Band bottom of a body-centred tetragonal array of quantum dots with space group I4/mmm

A particle in the infinite continuum has H = −∇²/(4π²) + V. The cell is spanned by perpendicular vectors of lengths 1, 1 and 1.5, with the extra translation (1/2, 1/2, 1/2). With centres in fractional coordinates, V = −0.6 in a cube of side 0.64 (parallel to the axes) centred at (0, 0, 0); and V = 0 elsewhere. Bound its least energy E₀.

Bounds are rounded outwards (lower ones down, upper ones up), and each term in a sum's upper bound is rounded up. Percentage widths come from the printed numbers.

The cubes fill f = 2×0.64³/1.5 ≈ 0.34953 of the cell. So ⟨V⟩ ≈ −0.20972, its variance is σ² ≈ 0.08185, and −0.6 ≤ E₀ ≤ −0.2097. Wave vectors are listed in the reciprocal basis, so exp(2πi G·r) is periodic for integers G = (h, j, l) with h + j + l even, and |G|² = h² + j² + (4/9)l². The ground state is periodic, and every wave but the constant has kinetic energy t = |G|² ≥ 13/9. Temple's bound is ⟨V⟩ − σ²/(13/9 − 0.6 − ⟨V⟩) ≥ −0.2874. Capping all those t at 13/9 lowers H to 13/9 + V minus 13/9 times the projector on the constant. So E is a lower bound if 13/9 + V − E is positive, with harmonic mean at least 13/9. At E = −0.2715 that mean is 1/(0.34953/(13/9 − 0.3285) + 0.65047/(13/9 + 0.2715)) ≈ 1.44448.

The Fourier coefficients are V(G) = V f F S, where F is the product of sin x/x at x = π × side × each Cartesian component of G, and S is the mean of exp(−2πi G·r) over the centres. Let w sum |V(G)|² over a set of equivalent G, so that by Parseval the w total σ². Off the constant, H ≥ t − 0.6, so by the Schur complement any E below 38/45 with Σ w/(t − 0.6 − E) ≤ ⟨V⟩ − E is a lower bound. Try E = −0.2563, with F and w calculated from unrounded values:

G | count | t | F | S | w | w/(t − 0.3437) ≤
(1, 0, 1) | 8 | 13/9 | 0.327 | 1 | 0.037591 | 0.03416
(0, 0, 2) | 2 | 16/9 | 0.166 | 1 | 0.00242 | 0.00169
(1, 1, 0) | 4 | 2 | 0.203 | 1 | 0.007215 | 0.00436
(1, 1, 2) | 8 | 34/9 | 0.034 | 1 | 0.000397 | 0.00012
(2, 0, 0) | 4 | 4 | −0.192 | 1 | 0.006459 | 0.00177
(1, 0, 3) | 8 | 5 | −0.086 | 1 | 0.00262 | 0.00057
(2, 1, 1) | 16 | 49/9 | −0.063 | 1 | 0.00276 | 0.00055
(2, 0, 2) | 8 | 52/9 | −0.032 | 1 | 0.000355 | 0.00007

The remaining 0.0220, or 27% of σ², has t ≥ 64/9 and adds at most 0.00326. The total, 0.04655, is under ⟨V⟩ − E ≥ 0.04658, so E₀ ≥ −0.2563, which beats −0.2715.

Now keep all waves below t = Λ, and write [g] for a function's matrix in them. Schur's bound subtracts ([V²] − [V]²)/(Λ − 0.6 − E) from [V]. Capping the kinetic energy at Λ replaces [V] by [1/(Λ + V − E)]⁻¹ − Λ + E, since a positive g is at least [1/g]⁻¹. Either way, E is a lower bound if t plus that matrix has no eigenvalue below E.

waves | Λ | Ritz (upper) | Schur | capped | width/(⟨V⟩ − E₀) | time
1 | 13/9 | −0.209 | −0.283 | −0.272 | 165% | 2 ms
15 | 34/9 | −0.2444 | −0.2540 | −0.2535 | 24% | 3 ms
59 | 64/9 | −0.2468 | −0.2503 | −0.2501 | 8.7% | 6 ms
153 | 121/9 | −0.2473 | −0.2488 | −0.2488 | 3.9% | 25 ms
379 | 229/9 | −0.24776 | −0.24826 | −0.24825 | 1.3% | 0.2 s
975 | 421/9 | −0.24786 | −0.24807 | −0.24806 | 0.52% | 2.2 s

So −0.24806 ≤ E₀ ≤ −0.24786. The table's percentages take ⟨V⟩ − E₀ as 0.03814. From 153 waves on, the width falls about as Λ^−1.6. The Ritz state has kinetic energy 0.041, and 48% of its weight in the cubes, which fill 35%.

Second-order perturbation theory has Σw/t ≈ 0.02602 + 0.00136 + 0.00361 + 0.00011 + 0.00161 + 0.00052 + 0.00051 + 0.00006, plus at most 0.00310. Its energy, in [−0.2467, −0.2435], is provably too high.

At other strengths:

V scaled by | ⟨V⟩ | capped, one wave | E₀ from 379 waves
−1 | 0.2097 | 0.1608 | [0.17841, 0.17888]
0.25 | −0.0524 | −0.0561 | [−0.05469, −0.05465]
1 | −0.2097 | −0.2715 | [−0.24825, −0.24776]
4 | −0.8389 | −1.6778 | [−1.4682, −1.4629]